A ground-state bootstrap for the cluster–Ising chain

Each site n ∈ ℤ has a spin ½, with Pauli matrices Xₙ, Yₙ, Zₙ, and

H = Σₙ [−XₙZₙ₊₁Xₙ₊₂ + 0.75 YₙYₙ₊₁].

Without a trial state, bound ⟨YₙYₙ₊₂⟩ and the energy per site, e, in every translation-invariant ground state.

Bounds are rounded outwards (lower ones down, upper ones up). Widths and percentages come from the printed bounds.

A ground state is stationary and no local operator A can lower its energy, so ⟨[H, A]⟩ = 0 and ⟨A†[H, A]⟩ ≥ 0. Here

[H, Xₙ] = 2i(−0.75Yₙ₋₁Zₙ − 0.75ZₙYₙ₊₁ − Xₙ₋₁YₙXₙ₊₁),
[H, Yₙ] = 2i(−Xₙ₋₂Zₙ₋₁Zₙ + Xₙ₋₁XₙXₙ₊₁ − ZₙZₙ₊₁Xₙ₊₂),
[H, Zₙ] = 2i(0.75Yₙ₋₁Xₙ + 0.75XₙYₙ₊₁ + Xₙ₋₂Zₙ₋₁Yₙ + YₙZₙ₊₁Xₙ₊₂).

A semidefinite program over locally translation-invariant density matrices on three spins gives only ⟨YₙYₙ₊₂⟩ ≥ −1. Each line adds one equation, or the real part of one inequality, rescaled and with its strings translated to the origin. It was picked for its gain and brevity, from up to 12 violated ones tried at that step. Its value at the previous optimum and the program's new bound follow. Any last steps that gained almost nothing are left out.
- A = X₁Z₂ − Z₁X₂: ⟨3Y₁Y₂ − 3Y₁Y₃ − 2X₁Z₂X₃⟩ ≤ 0 (was 3.00), and now ⟨YₙYₙ₊₂⟩ ≥ −0.778.

Starting afresh from e ≤ 1.751:
- A = Z₂ − 2iY₁X₂: ⟨15Y₁Y₂ + 6Y₁Y₃ − 8X₁X₂Z₃ − 20X₁Z₂X₃⟩ ≤ −6 (was 49.00), and now e ≤ 0.286.
- A = X₁X₂ + Z₁Z₂: ⟨3Y₁Y₂ − 3Y₁Y₃ + 2X₁X₂Z₃ − 6X₁Z₂X₃ + 2Z₁X₂X₃⟩ ≤ 0 (was 4.71), and now e ≤ −0.011.
- A = 2X₂ + iY₁Z₂: ⟨15Y₁Y₂ + 6Y₁Y₃ − 14X₁Z₂X₃ − 8Z₁X₂X₃⟩ ≤ −6 (was 5.34), and now e ≤ −0.193.
The short conditions tried left ⟨YₙYₙ₊₂⟩ ≤ 1 almost or wholly unchanged.

The state may be averaged over complex conjugation and over the Pauli strings that commute with H, which settles many equations. With the remaining ones that fit the window (for single strings A within it), and the inequalities of all A on k adjacent spins, the bounds are as follows. Widths are those of e, relative to the estimate |e| ≈ 1.14647 from the trial state below.

spins | k | equations | ⟨YₙYₙ₊₂⟩ | e | width / |e| | time
3 | 2 | 0 | −0.778 to 1 | −1.751 to −0.236 | 132% | 0.06 s
4 | 2 | 0 | −0.579 to 1 | −1.251 to −0.236 | 89% | 0.06 s
5 | 3 | 0 | −0.192 to 0.928 | −1.251 to −0.571 | 59% | 0.2 s
6 | 4 | 16 | −0.014 to 0.656 | −1.251 to −0.849 | 35% | 1 s
7 | 4 | 56 | 0.019 to 0.596 | −1.185 to −0.883 | 26% | 17 s

A matrix-product state of bond dimension 32 has ⟨YₙYₙ₊₂⟩ = 0.1677 and proves e ≤ −1.14647. On seven spins:

conditions | ⟨YₙYₙ₊₂⟩
equations only | −0.658 to 0.779
equations, k = 1 | −0.658 to 0.779
equations, k = 2 | −0.412 to 0.778
equations, k = 3 | −0.043 to 0.749
equations, k = 4 | 0.019 to 0.596
e ≤ −1.14647 only | 0.035 to 0.544
equations, k = 4, e ≤ −1.14647 | 0.122 to 0.355

On seven spins positivity alone gives e ≥ −1.185, and commutators add nothing to these digits. Without a trial state, the best bounds are 0.019 ≤ ⟨YₙYₙ₊₂⟩ ≤ 0.596 and −1.185 ≤ e ≤ −0.883. They come from the first table's row for seven spins. The programs' certificates are not printed.